Choosing operators to bound the splitting between two spin states: 4 electrons in 4 orbitals of molecular silicon dioxide with its O1–Si–O3 angle at 100°

Molecular silicon dioxide (O₂Si, SMILES O=[Si]=O, with its heavy atoms numbered from the left), with its O1–Si–O3 angle set to 100°. Bond lengths in Å: O1–Si, Si–O3 1.49. We keep 4 electrons in 4 localized RHF/6-31G* orbitals, and freeze the other 26. Filled in the mean field: 1 = π(O1–Si), 2 = π(Si–O3). Empty: 3 = σ*(O1–Si–O3), 4 = σ*′(O1–Si–O3).

Let a_p and b_p remove an up and a down electron from orbital p, and E_pq = a_p†a_q + b_p†b_q. Then H = Σ h_pq E_pq + ½ Σ (pq|rs) (E_pq E_rs − δ_qr E_ps) is defined by these rounded integrals, with h_pq = h_qp and (pq|rs) = (qp|rs) = (rs|pq). Any others are set to zero. That can drop small repulsion integrals, apart from their mean field, which we add to h. With that and the rounding, this H is only a model of the active space. Energies are in millihartree.
h11 = −1543, h22 = −1543, h33 = −1340, h44 = −950, h12 = 22, h13 = 49, h14 = 62, h23 = −49, h24 = 62
(11|11) = 550, (11|22) = 253, (11|33) = 384, (11|44) = 357, (22|22) = 550, (22|33) = 384, (22|44) = 357, (33|33) = 402, (33|44) = 370, (44|44) = 367
(12|12) = 10, (13|13) = 86, (14|14) = 50, (23|23) = 86, (24|24) = 50, (34|34) = 100
(11|12) = 16, (11|13) = −99, (11|14) = −39, (11|23) = −35, (11|24) = −18, (11|34) = 108, (22|12) = 16, (22|13) = 35, (22|14) = −18, (22|23) = 99, (22|24) = −39, (22|34) = −108, (33|12) = 8, (33|13) = −13, (33|14) = −23, (33|23) = 13, (33|24) = −23, (44|12) = 4, (44|14) = −4, (44|24) = −4
(12|13) = −20, (12|14) = −14, (12|23) = 20, (12|24) = −14, (13|14) = 51, (13|24) = 12, (13|34) = −49, (14|23) = −12, (14|24) = 9, (14|34) = −2, (23|24) = −51, (23|34) = −49, (24|34) = 2

Let E₁ be the lowest energy of this finite-basis H for 4 electrons with total spin 0 (sector 1), and E₂ that for 4 electrons with total spin 1 (sector 2), in the same orbitals. To bound E₂ − E₁ we need both energies from both sides. ⟨H⟩ is linear in the moments γ_pq = ⟨E_pq⟩ and Γ(pq|rs) = ⟨E_pq E_rs⟩ − δ_qr γ_ps, the spin-free one- and two-electron reduced density matrices (RDMs). As H is real, we can take the state to be real, with γ_pq = γ_qp and Γ(pq|rs) = Γ(rs|pq) = Γ(qp|sr). Minimizing ⟨H⟩ over all values of the moments that meet a chosen set of necessary conditions is a semidefinite program, and gives a lower bound (the variational 2-RDM method, or bootstrap).

Our operators are the excitations E_pq, the triplet excitations M_pq = √6 b_p†a_q, the singlet pairs S_pq = b_q a_p + b_p a_q, the triplet pairs T_pq = √6 a_q a_p, the hole pairs S† and T†, and c_p = √2 a_p and c†. The square roots only clear fractions. Averaging a state over all directions of its spin leaves γ and Γ unchanged, so we always do so, for trial states too. Then γ and Γ determine the averages of our operators' products. Normal ordering gives
⟨E_pq†E_rs⟩ = δ_pr γ_qs + Γ(qp|rs)
⟨S_pq†S_rs⟩ = Γ(pr|qs) + Γ(ps|qr)
⟨T_pq†T_rs⟩ = Γ(pr|qs) − Γ(ps|qr)
For holes, add 2δ_pq w_rs + 2δ_rs w_pq − δ_ps w_rq − δ_rq w_ps to each Γ(pq|rs), where w = δ − γ.

The N-representability conditions that we impose are:
- Sum rules, two for the number of electrons and one for the total spin: in sector 1, Σ γ_pp = 4, Σ_r Γ(pq|rr) = 3γ_pq and Σ_r Γ(pr|rq) = 0, and in sector 2, Σ γ_pp = 4, Σ_r Γ(pq|rr) = 3γ_pq and Σ Γ(pq|qp) = −4.
- Box bounds: 0 ≤ γ_pp ≤ 2, 0 ≤ Γ(pp|qq) ≤ 4, and any other γ is within ±1 and Γ within ±2.
- ⟨A†A⟩ ≥ 0 for each single operator A above.
- The square O†O has ⟨O†O⟩ ≥ 0 for every real combination O of the operators in a chosen basis, so that their moment matrix ⟨A†B⟩ is positive semidefinite. It has a block for each type of operator, and the constant 1 counts as type E. Complete blocks give the P (S, T), Q (S†, T†) and G (E, M) conditions.

This H is small enough to diagonalize, so we do that first. To make a trial state for each sector, we take the main kets of its exact lowest state, and optimize and round their amplitudes. Each trial state, which we don't normalize, gives an upper bound. In its kets, pq creates the singlet pair a_p†b_q† + a_q†b_p†, pp creates a_p†b_p†, and a lone p creates a_p†.
ψ₁ = 200|11 22⟩ − 35|11 33⟩ − 35|22 33⟩ + 16|11 34⟩ − 16|22 34⟩ + 15|12 33⟩ − 8|11 44⟩ − 8|22 44⟩ − 7|11 23⟩ + 7|13 22⟩ + 5|33 44⟩ − 3|13 24⟩ + 3|14 23⟩
Its energy is U₁ ≈ −4132.295, and its correlation energy, counted from its first ket, is 52. The orbitals hold 1.90, 1.90, 0.16 and 0.03 electrons, each rounded separately.

ψ₂ = 100|11 2 3⟩ + 100|22 1 3⟩ + 22|33 1 2⟩ − 17|11 2 4⟩ + 17|22 1 4⟩ − 11|12 3 4⟩ + 10|11 3 4⟩ + 10|22 3 4⟩ − 10|33 1 4⟩ + 10|33 2 4⟩ − 5|44 1 3⟩ − 5|44 2 3⟩
Its energy is U₂ ≈ −4052.485, and its correlation energy, counted from the determinant of its most occupied natural orbitals, is 19.4. The orbitals hold 1.47, 1.47, 1.00 and 0.06 electrons. We also solve each sector with complete blocks beforehand, and use those bounds and the exact energies to decide when to stop.

Each sector's gap is its U minus its lower bound, a gain is a rise of that bound, and the window on E₂ − E₁ is the sum of the two gaps. We use one basis for both sectors. We start with the operators that come nearest to annihilating ψ₁:
Block E: all but the constant, E11, E22, E31, E32, E41 and E42
Block M: all but M31, M32, M41 and M42
Block S: all but S11, S12 and S22
Block S†: all but S33†, S34† and S44†
Block T: all but T12
Block T†: all but T34†
Block c: c3, c4
Block c†: c1†, c2†
The bounds are then −5168 and −5160.

At each step we look for single operators or groups of up to three that would rule out either sector's minimizer, and shortlist them by cheap estimates that use the trial states. We try each candidate by solving both sectors again, and keep the one that narrows the window most per operator. Those that we show or work through are picked afterwards: the winner, the best for each sector alone, and a sample that favours the better ones. We give each with the lowest eigenvalue that its block would have at each sector's minimizer. It can gain only where that is negative. Choices are made before rounding, and ties or very near ties are broken arbitrarily. Gains, losses and computed bounds follow from the rounded gaps, so a very small gain or loss shows as zero. Moments, matrix entries, weights and other diagnostics are each rounded from unrounded values, so they can disagree in the last digits, or show as zero when small. Numbers are computed in floating point unless they are called proved. Proved bounds are rounded outwards, and their differences come from the printed numbers. By the minimizer we mean the optimal moments, taken near their analytic centre if they aren't unique.

The dual solution is a certificate: it writes ⟨H⟩ as the bound plus nonnegative terms, such as weighted squares. A term's slack is its value in ψ, so the slacks add up to the gap and show where the bound, or ψ, falls short. In a tight certificate, an operator's square can therefore have a large weight only if the operator nearly annihilates ψ. A certificate's split into squares isn't unique, so squares that we quote in different places can come from different splits.

Step 1. The gaps are 1036 and 1108. We try 19 candidates, and show 10.
The minimizer in sector 2 has Γ(14|14) = −2 (−0.05 in ψ₂; coefficient 50 in ⟨H⟩, counting every term with this moment), Γ(13|13) = −2 (−0.02 in ψ₂; coefficient 86 in ⟨H⟩), Γ(11|11) = 0.57, Γ(33|33) = 0.45, Γ(34|34) = −0.22 and Γ(44|44) = 0.19. For O = S11 + 0.8 S44 + 0.7 S33,
⟨O†O⟩ = 2Γ(11|11) + 1.28Γ(44|44) + 0.98Γ(33|33) + 3.2Γ(14|14) + 2.8Γ(13|13) + 2.24Γ(34|34) = 1.14 + 0.24 + 0.44 − 6.40 − 5.60 − 0.49 = −10.67, against 1.8 in ψ₂.
add | eigenvalue in sector 1 | in sector 2 | gain in sector 1 | in sector 2
E31 | −2.7 | −3.2 | 355 | 350
E32 | −2.7 | −3.2 | 355 | 350
E41 | −3.4 | −3.5 | 321 | 297
E41, E42 | −5.0 | −5.4 | 576 | 563
M31 | −6.7 | −7.8 | 332 | 329
S11 | −5.5 | −6.6 | 429 | 435
S12 | −3.4 | −3.8 | 40 | 35
S22 | −5.5 | −6.6 | 429 | 435
S34† | −4.9 | −5.6 | 384 | 386
S44† | −5.7 | −5.9 | 225 | 217
We keep S11, which takes a singlet pair from π(O1–Si). The new certificate in sector 2 has S11 in the square of S34 + 0.84 S33 + 0.76 S11 − 0.58 S24 + …, with weight 34, and its cross terms with S11 supply all of the coefficient 102 of Γ(13|14) in ⟨H⟩.

Step 2. The gaps are 607 and 673. We try 17 candidates, and show 6.
The minimizer in sector 2 has Γ(14|23) = 2 (0.05 in ψ₂; coefficient −24 in ⟨H⟩), Γ(23|24) = 2 (0.05 in ψ₂; coefficient −102 in ⟨H⟩), γ22 = 1.17, γ44 = 0.20, Γ(14|41) = −0.03, Γ(14|42) = 0.00, Γ(23|32) = −0.78 and Γ(24|42) = −0.09. For O = E32 − 0.7 E14 − 0.7 E24,
⟨O†O⟩ = [γ22 + Γ(23|32)] + 0.49[γ44 + Γ(14|41)] + 0.49[γ44 + Γ(24|42)] − 1.4Γ(14|23) − 1.4Γ(23|24) + 0.98Γ(14|42) = 0.39 + 0.08 + 0.05 − 2.80 − 2.80 + 0.00 = −5.08, against 0.40 in ψ₂.
add | eigenvalue 1 | eigenvalue 2 | gain 1 | gain 2
E11, E32, E42 | −4.9 | −5.2 | 515 | 561
E32 | −2.9 | −3.3 | 343 | 361
E41 | −2.1 | −2.2 | 70 | 67
M42 | −9.0 | −9.3 | 280 | 262
S22 | −5.9 | −6.8 | 419 | 446
T12 | −3.3 | −4.1 | 84 | 82
We keep S22, which takes a singlet pair from π(Si–O3).

Step 3. The gaps are 187.9 and 226.9. We try 16 candidates, and show 8.
The minimizer in sector 2 has Γ(13|24) = −2 (−0.05 in ψ₂; coefficient 24 in ⟨H⟩), Γ(14|23) = 2 (0.05 in ψ₂; coefficient −24 in ⟨H⟩), Γ(11|22) = 1.71, Γ(12|21) = −1.05, Γ(33|44) = 0.28 and Γ(34|43) = −0.09. For O = T34 + 0.7 T12,
⟨O†O⟩ = [Γ(33|44) − Γ(34|43)] + 0.49[Γ(11|22) − Γ(12|21)] + 1.4[Γ(13|24) − Γ(14|23)] = 0.37 + 1.35 − 5.60 = −3.88, against 1.3 in ψ₂.
add | eigenvalue 1 | eigenvalue 2 | gain 1 | gain 2
E41 | −2.0 | −2.1 | 72.1 | 65.7
E42 | −2.0 | −2.1 | 72.1 | 65.7
M31 | −1.1 | −1.9 | 20.1 | 24.5
M32 | −1.1 | −1.9 | 20.1 | 24.5
S33† | −0.73 | −1.6 | 36.3 | 49.5
S34† | −0.25 | −0.31 | 20.1 | 29.1
T12 | −2.5 | −3.1 | 88.7 | 82.8
T34† | −2.5 | −3.0 | 88.7 | 69.2
We keep T12, which takes a triplet pair from π(O1–Si) and π(Si–O3). The new certificate in sector 1 has T12 in the square of T34 − 0.25 T13 − 0.25 T23 + 0.19 T12 + …, with weight 62, and its cross terms with T12 supply all of the coefficient −24 of Γ(14|23) in ⟨H⟩.

Step 4. The gaps are 99.2 and 144.1. We try 15 candidates, and show 6.
The minimizer in sector 2 has Γ(11|11) = 0.72 (0.96 in ψ₂) and Γ(22|22) = 0.72 (0.96 in ψ₂). For A = S11†, B = S22† and C = S34†,
⟨A†A⟩ = 4 − 4γ11 + 2Γ(11|11) = 0.01
⟨A†B⟩ = 2Γ(12|12) = 0.00, ⟨B†B⟩ = 4 − 4γ22 + 2Γ(22|22) = 0.01
⟨A†C⟩ = 2Γ(13|14) = −0.32, ⟨B†C⟩ = 2Γ(23|24) = 0.32, ⟨C†C⟩ = 2 − γ33 − γ44 + Γ(33|44) + Γ(34|43) = 0.88
So O = A − B + 0.6C has ⟨O†O⟩ = −0.43, against 0.15 in ψ₂.
add | eigenvalue 1 | eigenvalue 2 | gain 1 | gain 2
E41 | −1.3 | −1.4 | 30.4 | 28.5
E42 | −1.3 | −1.4 | 30.4 | 28.5
M41 | −4.0 | −4.3 | 35.1 | 29.9
S12 | −3.2 | −3.7 | 34.7 | 35.6
S34† | −0.24 | −0.23 | 18.6 | 22.9
S44† | −2.3 | −2.7 | 32.5 | 36.1
We keep S12, which takes a singlet pair from π(O1–Si) and π(Si–O3).

Step 5. The gaps are 64.5 and 108.5. We try 19 candidates, and show 6.
Sector 1. Slack in each block or other part of the certificate, leaving out any that rounds to zero: M 6, S 31, S† 13, T 14, T† 1.
Sector 1. Terms with most slack, taking at most one from each block: the square of S33 + 0.5 S44 + 0.38 S11 + 0.38 S22 + … with weight 56 has 18; the square of T34 − 0.26 T13 − 0.26 T23 + 0.2 T12 + … with weight 60 has 13.
Sector 2. Slack by part: E 3, S 47, S† 8, T 42, T† 9.
Sector 2. Terms with most slack: the square of S33 + 0.47 S11 + 0.47 S22 + 0.38 S44 + … with weight 43 has 35; the square of T34 − 0.95 T14 + 0.95 T24 − 0.52 T13 + … with weight 18 has 27.
The minimizer in sector 2 has Γ(13|13) = −0.37 (−0.02 in ψ₂; coefficient 86 in ⟨H⟩), Γ(23|23) = −0.37 (−0.02 in ψ₂; coefficient 86 in ⟨H⟩), Γ(11|11) = 0.72 (0.96 in ψ₂), γ11 = 1.36, γ22 = 1.36, γ33 = 1.06, Γ(12|12) = 0.00, Γ(22|22) = 0.72 and Γ(33|33) = 0.38. For O = S33† + 0.9 S11† + 0.9 S22†,
⟨O†O⟩ = [4 − 4γ33 + 2Γ(33|33)] + 0.81[4 − 4γ11 + 2Γ(11|11)] + 0.81[4 − 4γ22 + 2Γ(22|22)] + 3.6Γ(13|13) + 3.6Γ(23|23) + 3.24Γ(12|12) = 0.52 + 0.00 + 0.00 − 1.33 − 1.33 + 0.00 = −2.14, against 0.09 in ψ₂.
add | eigenvalue 1 | eigenvalue 2 | gain 1 | gain 2
E11, E22 | −0.29 | −0.68 | 30.0 | 59.7
E32 | −0.18 | −0.32 | 7.3 | 16.5
M31, M32 | −0.64 | −0.58 | 12.3 | 17.6
M41 | −0.065 | −0.014 | 1.5 | 0.0
M42 | −0.065 | −0.014 | 1.5 | 0.0
S33† | −0.69 | −0.94 | 30.5 | 34.3
We keep S33†, which puts a singlet pair into σ*(O1–Si–O3). The new certificate in sector 2 has S33† in the square of S11† + S22† + 0.48 S33† − 0.17 S14† + …, with weight 32, and its cross terms with S33† supply 62 of the coefficient 86 of Γ(13|13) in ⟨H⟩.

Step 6. The gaps are 34.0 and 74.2. We try 20 candidates, and show 7.
The minimizer in sector 2 has Γ(11|34) = −0.42 (−0.08 in ψ₂; coefficient 216 in ⟨H⟩), Γ(22|34) = 0.42 (0.08 in ψ₂; coefficient −216 in ⟨H⟩), Γ(34|43) = −0.30 (−0.03 in ψ₂; coefficient 100 in ⟨H⟩), γ11 = 1.41, γ22 = 1.41, γ44 = 0.30, Γ(11|11) = 0.85, Γ(11|22) = 2.10 and Γ(22|22) = 0.85. For O = E34 + 0.6 E11 − 0.6 E22,
⟨O†O⟩ = [γ44 + Γ(34|43)] + 0.36[γ11 + Γ(11|11)] + 0.36[γ22 + Γ(22|22)] + 1.2Γ(11|34) − 1.2Γ(22|34) − 0.72Γ(11|22) = 0.00 + 0.81 + 0.81 − 0.50 − 0.50 − 1.51 = −0.89, against 0.19 in ψ₂.
add | eigenvalue 1 | eigenvalue 2 | gain 1 | gain 2
E11 | −0.0013 | −0.22 | 0.0 | 16.6
E11, E22 | −0.16 | −0.71 | 10.6 | 50.8
E22 | −0.0013 | −0.22 | 0.0 | 16.6
E32 | −0.13 | −0.35 | 7.5 | 22.6
E41 | −0.094 | −0.27 | 3.2 | 15.5
M31 | −0.050 | −0.14 | 0.6 | 2.3
S34† | −0.19 | −0.20 | 11.9 | 18.3
We keep E11 and E22.

Step 7. The gaps are 23.41 and 23.37. We try 18 candidates, and show 6.
Sector 2. Slack by part: E 3.9, S 10.2, S† 4.6, T 4.7.
Sector 2. Terms with most slack: the square of S34 − 0.22 S13 − 0.22 S23 + 0.16 S11 + … with weight 153 has 5; the square of T34 + 0.3 T14 − 0.3 T24 + 0.24 T12 + … with weight 49 has 5; the square of E33 − 0.81 E44 + 0.4 E13 − 0.4 E23 + … with weight 32 has 3.1.
Sector 2. The off-diagonal moments that lower the minimizer's energy most, relative to ψ₂, are Γ(13|14) = −0.15 (−0.05 in ψ₂; coefficient 102 in ⟨H⟩), Γ(23|24) = 0.15 (0.05 in ψ₂; coefficient −102 in ⟨H⟩), γ13 = 0.03 (0.11 in ψ₂; coefficient 98 in ⟨H⟩) and γ23 = −0.03 (−0.11 in ψ₂; coefficient −98 in ⟨H⟩).
The minimizer in sector 2 has Γ(13|14) = −0.15 (−0.05 in ψ₂; coefficient 102 in ⟨H⟩) and Γ(23|24) = 0.15 (0.05 in ψ₂; coefficient −102 in ⟨H⟩). For A = S11†, B = S22† and C = S34†,
⟨A†A⟩ = 4 − 4γ11 + 2Γ(11|11) = 0.03
⟨A†B⟩ = 2Γ(12|12) = 0.03, ⟨B†B⟩ = 4 − 4γ22 + 2Γ(22|22) = 0.03
⟨A†C⟩ = 2Γ(13|14) = −0.30, ⟨B†C⟩ = 2Γ(23|24) = 0.30, ⟨C†C⟩ = 2 − γ33 − γ44 + Γ(33|44) + Γ(34|43) = 1.04
So O = A − B + 0.5C has ⟨O†O⟩ = −0.34, against 0.083 in ψ₂.
add | eigenvalue 1 | eigenvalue 2 | gain 1 | gain 2
E31, E32 | −0.24 | −0.12 | 12.24 | 4.64
E31, E32, E42 | −0.31 | −0.14 | 15.53 | 6.76
E31, E42 | −0.23 | −0.14 | 10.79 | 5.15
E32 | −0.13 | −0.10 | 8.11 | 3.65
M32 | −0.045 | −0.0054 | 0.90 | 0.01
S34† | −0.093 | −0.16 | 4.55 | 9.44
We keep S34†, which puts a singlet pair into σ*(O1–Si–O3) and σ*′(O1–Si–O3).

Step 8. The gaps are 18.86 and 13.93. We try 16 candidates, and show 7.
Sector 1. Slack by part: E 2.1, M 1.6, S 3.4, S† 2.0, T 9.7, T† 0.1.
Sector 1. Terms with most slack: the square of T34 + 0.18 T12 − 0.13 T13 − 0.13 T23 + … with weight 65 has 9.6.
Sector 2. Terms with most slack: the square of T34 + 0.22 T14 − 0.22 T24 + 0.18 T12 + … with weight 66 has 4.0; the square of S44 − 0.38 S14 − 0.38 S24 + 0.25 S11 + … with weight 50 has 3.7.
Sector 2. Off the diagonal, the energy is lowered most by Γ(14|14) = −0.16 (−0.05 in ψ₂; coefficient 50 in ⟨H⟩), Γ(24|24) = −0.16 (−0.05 in ψ₂; coefficient 50 in ⟨H⟩) and Γ(13|14) = −0.10 (−0.05 in ψ₂; coefficient 102 in ⟨H⟩).
The minimizer in sector 1 has Γ(13|24) = −0.53 (−0.08 in ψ₁; coefficient 24 in ⟨H⟩), γ11 = 1.89, γ33 = 0.13, γ44 = 0.08, Γ(13|13) = −0.29, Γ(13|31) = −0.03, Γ(13|42) = −0.01 and Γ(24|42) = −0.01. For O = E24 + 0.5 E13 + 0.3 E31,
⟨O†O⟩ = [γ44 + Γ(24|42)] + 0.25[γ33 + Γ(13|31)] + 0.09[γ11 + Γ(13|31)] + Γ(13|42) + 0.6Γ(13|24) + 0.3Γ(13|13) = 0.070 + 0.025 + 0.167 − 0.010 − 0.318 − 0.087 = −0.153, against 0.067 in ψ₁.
add | eigenvalue 1 | eigenvalue 2 | gain 1 | gain 2
E31 | −0.14 | −0.057 | 9.59 | 2.14
E31, E42 | −0.24 | −0.077 | 12.31 | 4.39
E32, E41 | −0.24 | −0.077 | 12.31 | 4.39
E42 | −0.11 | −0.044 | 4.61 | 2.55
M31, M32, M42 | −0.090 | −0.12 | 2.32 | 2.16
M41 | −0.015 | −0.047 | 0.23 | 0.33
S44† | −0.044 | −0.083 | 2.52 | 3.40
We keep E31, which moves an electron from π(O1–Si) to σ*(O1–Si–O3).

Step 9. The gaps are 9.27 and 11.79. We try 14 candidates, and show 7.
The minimizer in sector 2 has Γ(14|24) = 0.15 (0.05 in ψ₂; coefficient 18 in ⟨H⟩) and Γ(14|14) = −0.17 (−0.05 in ψ₂; coefficient 50 in ⟨H⟩). For A = S12†, B = S11†, C = S22† and D = S44†,
⟨A†A⟩ = 2 − γ11 − γ22 + Γ(11|22) + Γ(12|21) = 0.02
⟨A†B⟩ = −2γ12 + 2Γ(11|12) = 0.017, ⟨B†B⟩ = 4 − 4γ11 + 2Γ(11|11) = 0.05
⟨A†C⟩ = −2γ12 + 2Γ(12|22) = 0.022, ⟨B†C⟩ = 2Γ(12|12) = −0.010, ⟨C†C⟩ = 4 − 4γ22 + 2Γ(22|22) = 0.05
⟨A†D⟩ = 2Γ(14|24) = 0.30, ⟨B†D⟩ = 2Γ(14|14) = −0.34, ⟨C†D⟩ = 2Γ(24|24) = −0.31, ⟨D†D⟩ = 4 − 4γ44 + 2Γ(44|44) = 3.84
So O = A − 0.8B − 0.8C − 0.2D has ⟨O†O⟩ = −0.17, against 0.078 in ψ₂.
add | eigenvalue 1 | eigenvalue 2 | gain 1 | gain 2
E32 | −0.094 | −0.037 | 3.32 | 1.16
E32, E41, E42 | −0.20 | −0.066 | 6.98 | 3.93
E32, E42 | −0.13 | −0.061 | 5.34 | 2.70
M31 | −0.0077 | 0.0015 | 0.07 | 0.00
M31, M41 | −0.023 | −0.083 | 0.74 | 3.05
M42 | −0.0051 | −0.067 | 0.07 | 2.20
S44† | −0.050 | −0.081 | 2.42 | 4.42
We keep S44†, which puts a singlet pair into σ*′(O1–Si–O3). The new certificate in sector 2 has S44† in the square of S11† + 0.81 S22† − 0.59 S12† + 0.13 S44† + …, with weight 47, and its cross terms with S44† supply 24 of the coefficient 50 of Γ(14|14) in ⟨H⟩.

Step 10. The gaps are 6.85 and 7.37. We try 13 candidates, and show 8.
Sector 2. Slack by part: E 3.8, M 0.6, S 0.6, S† 2.3, T 0.1.
Sector 2. Off the diagonal, the energy is lowered most by Γ(22|34) = 0.097 (0.080 in ψ₂; coefficient −216 in ⟨H⟩), Γ(11|34) = −0.096 (−0.080 in ψ₂; coefficient 216 in ⟨H⟩), Γ(24|24) = −0.10 (−0.05 in ψ₂; coefficient 50 in ⟨H⟩) and Γ(13|14) = −0.075 (−0.050 in ψ₂; coefficient 102 in ⟨H⟩).
The minimizer in sector 1 has Γ(13|24) = −0.26 (−0.08 in ψ₁; coefficient 24 in ⟨H⟩). For A = E13, B = E24, C = E31 and D = E42,
⟨A†A⟩ = γ33 + Γ(13|31) = 0.076
⟨A†B⟩ = Γ(13|42) = 0.021, ⟨B†B⟩ = γ44 + Γ(24|42) = 0.052
⟨A†C⟩ = Γ(13|13) = −0.258, ⟨B†C⟩ = Γ(13|24) = −0.258, ⟨C†C⟩ = γ11 + Γ(13|31) = 1.88
⟨A†D⟩ = Γ(13|24) = −0.258, ⟨B†D⟩ = Γ(24|24) = −0.115, ⟨C†D⟩ = Γ(13|42) = 0.02, ⟨D†D⟩ = γ22 + Γ(24|42) = 1.90
So O = A + 0.9B + 0.3C + 0.2D has ⟨O†O⟩ = −0.035, against 0.057 in ψ₁.
add | eigenvalue 1 | eigenvalue 2 | gain 1 | gain 2
E32 | −0.090 | −0.021 | 3.38 | 0.33
E41 | −0.054 | −0.0026 | 2.19 | 0.09
E41, E42 | −0.10 | −0.018 | 4.58 | 0.60
E42 | −0.042 | −0.011 | 2.07 | 0.50
M31, M32, M42 | −0.021 | −0.043 | 0.52 | 1.87
M31, M41, M42 | −0.021 | −0.042 | 0.79 | 1.62
M41 | −0.011 | −0.026 | 0.23 | 1.02
M42 | −0.0042 | −0.027 | 0.06 | 0.94
We keep E32, which moves an electron from π(Si–O3) to σ*(O1–Si–O3). To see why E23 and E32 go together, note that E23|11 33⟩ = E32|11 22⟩. These kets have amplitudes −35 and 200 in ψ₁, so they cancel in E23 + 0.17 E32. Its square averages to 0.031 in ψ₁, against 0.086 for E23 alone. The new certificate in sector 1 has E32 in the square of E14 − 0.51 E23 + 0.42 E24 − 0.2 E32 + …, with weight 57, and its cross terms with E32 supply −23 of the coefficient −24 of Γ(14|23) in ⟨H⟩.

Step 11. The gaps are 3.47 and 7.04. We try 10 candidates, and show 8.
Sector 1. Slack by part: E 1.55, M 0.26, S 0.88, S† 0.48, T 0.26, T† 0.04.
Sector 1. Terms with most slack: the square of E14 + E24 + 0.26 E44 + 0.26 E13 + … with weight 41 has 1.3; the square of S44 + 0.43 S33 + 0.13 S11 + 0.13 S22 + … with weight 53 has 0.44.
Sector 1. Off the diagonal, the energy is lowered most by Γ(34|43) = −0.001 (0.020 in ψ₁; coefficient 100 in ⟨H⟩), Γ(14|14) = −0.12 (−0.08 in ψ₁; coefficient 50 in ⟨H⟩) and Γ(24|24) = −0.12 (−0.08 in ψ₁; coefficient 50 in ⟨H⟩).
add | eigenvalue 1 | eigenvalue 2 | gain 1 | gain 2
E41 | −0.024 | −0.0070 | 1.39 | 0.19
E41, E42 | −0.052 | −0.0091 | 2.19 | 0.28
E42 | −0.024 | −0.0070 | 1.39 | 0.19
M31, M41, M42 | −0.023 | −0.041 | 0.35 | 1.60
M32 | −0.0035 | −0.0057 | 0.07 | 0.17
M32, M41, M42 | −0.023 | −0.041 | 0.35 | 1.60
M32, M42 | −0.013 | −0.032 | 0.26 | 1.34
M41 | −0.0047 | −0.028 | 0.06 | 1.07
We keep E41, which moves an electron from π(O1–Si) to σ*′(O1–Si–O3).

Step 12. The gaps are 2.078 and 6.85. We try 9 candidates, and show 7.
add | eigenvalue 1 | eigenvalue 2 | gain 1 | gain 2
E42 | −0.018 | −0.0029 | 0.796 | 0.09
M31 | −0.0028 | −0.0046 | 0.065 | 0.16
M31, M41, M42 | −0.011 | −0.045 | 0.125 | 1.77
M32 | −0.0010 | −0.0046 | 0.023 | 0.17
M32, M42 | −0.0055 | −0.035 | 0.130 | 1.67
M41 | −0.0025 | −0.031 | 0.045 | 1.22
M42 | −0.0010 | −0.032 | 0.014 | 1.38
We keep M42, which moves an electron from π(Si–O3) to σ*′(O1–Si–O3) and flips its spin.

Step 13. The gaps are 2.064 and 5.47. We try 8 candidates, and show 6.
Sector 2. Terms with most slack: the square of S12† + 0.33 S22† − 0.28 S24† + 0.24 S23† + … with weight 40 has 1.1; the square of E14 + 0.61 E24 − 0.24 E12 + 0.24 E13 + … with weight 64 has 1.1.
Sector 2. Off the diagonal, the energy is lowered most by Γ(11|34) = −0.100 (−0.080 in ψ₂; coefficient 216 in ⟨H⟩), Γ(22|34) = 0.094 (0.080 in ψ₂; coefficient −216 in ⟨H⟩) and Γ(23|24) = 0.078 (0.050 in ψ₂; coefficient −102 in ⟨H⟩).
add | eigenvalue 1 | eigenvalue 2 | gain 1 | gain 2
E42 | −0.018 | −0.017 | 0.812 | 1.22
M31 | −0.0032 | −0.0051 | 0.075 | 0.24
M31, M32 | −0.0065 | −0.016 | 0.170 | 0.69
M31, M32, M41 | −0.012 | −0.020 | 0.248 | 0.86
M32, M41 | −0.0095 | −0.011 | 0.148 | 0.50
M41 | −0.0036 | −0.0044 | 0.040 | 0.18
We keep E42, which moves an electron from π(Si–O3) to σ*′(O1–Si–O3).

Step 14. The gaps are 1.252 and 4.25. We try 6 candidates.
Sector 1. Slack by part: E 0.45, M 0.18, S 0.22, S† 0.30, T 0.10.
Sector 1. Terms with most slack: the square of S22† − 0.89 S11† + 0.52 S13† + 0.52 S23† + … with weight 34 has 0.19; the square of E14 − 0.95 E24 − 0.42 E13 − 0.22 E23 + … with weight 48 has 0.18; the square of M34 − 0.61 M22 + 0.23 M12 − 0.23 M21 + … with weight 20 has 0.17.
add | eigenvalue 1 | eigenvalue 2 | gain 1 | gain 2
M31 | −0.0016 | −0.0046 | 0.037 | 0.28
M31, M32 | −0.0051 | −0.011 | 0.220 | 0.55
M31, M32, M41 | −0.0060 | −0.022 | 0.307 | 1.05
M31, M41 | −0.0041 | −0.016 | 0.063 | 0.81
M32 | −0.0032 | −0.0038 | 0.038 | 0.18
M41 | −0.0010 | −0.011 | 0.020 | 0.63
We keep M41, which moves an electron from π(O1–Si) to σ*′(O1–Si–O3) and flips its spin.

With 15 operators added, the gaps are 1.232 and 3.62. We stop here, because little is left to gain in this way. Complete blocks would leave 0.945 and 3.20.

The sum-of-squares certificate for the conditions that we chose, rounded to rational numbers and verified in exact arithmetic, proves E₁ ≥ −4133.527. These are some of its main squares:
weight | operator | slack
142 | E34 + 0.49 E11 − 0.49 E22 − 0.4 E13 + … | 0.08
62 | S11† − 0.35 S13† − 0.2 S23† + 0.16 S34† + … | 0.13
62 | S22† + 0.35 S23† + 0.2 S13† − 0.16 S34† + … | 0.13
33 | S44 + 0.55 S33 + 0.32 S14 + 0.32 S24 + … | 0.07
Note that E11|11 22⟩ = E22|11 22⟩. So this ket of ψ₁ is annihilated by E11 − E22. Its square averages to 0.33 in ψ₁, against 3.8 for E11 alone.
Since S13† puts an electron into the nearly full π(O1–Si), it nearly annihilates ψ₁, and its square averages to only 0.022 there.
Since S23† puts an electron into the nearly full π(Si–O3), it nearly annihilates ψ₁, and its square averages to only 0.022 there.

The sum-of-squares certificate for the conditions that we chose, rounded to rational numbers and verified in exact arithmetic, proves E₂ ≥ −4056.11. These are some of its main squares:
weight | operator | slack
119 | E34 + 0.56 E11 − 0.56 E22 − 0.47 E13 + … | 0.18
43 | E14 + 0.92 E24 − 0.9 E23 + 0.77 E13 + … | 0.55
37 | M14 − M24 + 0.57 M34 + 0.26 M12 + … | 1.10
20 | S34 − 0.55 S13 − 0.55 S23 + 0.13 S11 + … | 0.02
Note that S34|33 2 4⟩ = −0.5 S11|11 2 3⟩. These kets have amplitudes 10 and 100 in ψ₂, so they cancel in S34 + 0.05 S11. Its square averages to 0.0063 in ψ₂, against 0.011 for S34 alone.

With the trial states, we have proved −4133.53 ≤ E₁ ≤ −4132.29 and −4056.11 ≤ E₂ ≤ −4052.48, and so 76.18 ≤ E₂ − E₁ ≤ 81.05. In particular, sector 1 is the lower. This holds for this rounded H, and is not a bound for the real molecule. Our earlier diagonalization gave E₂ − E₁ ≈ 79.87.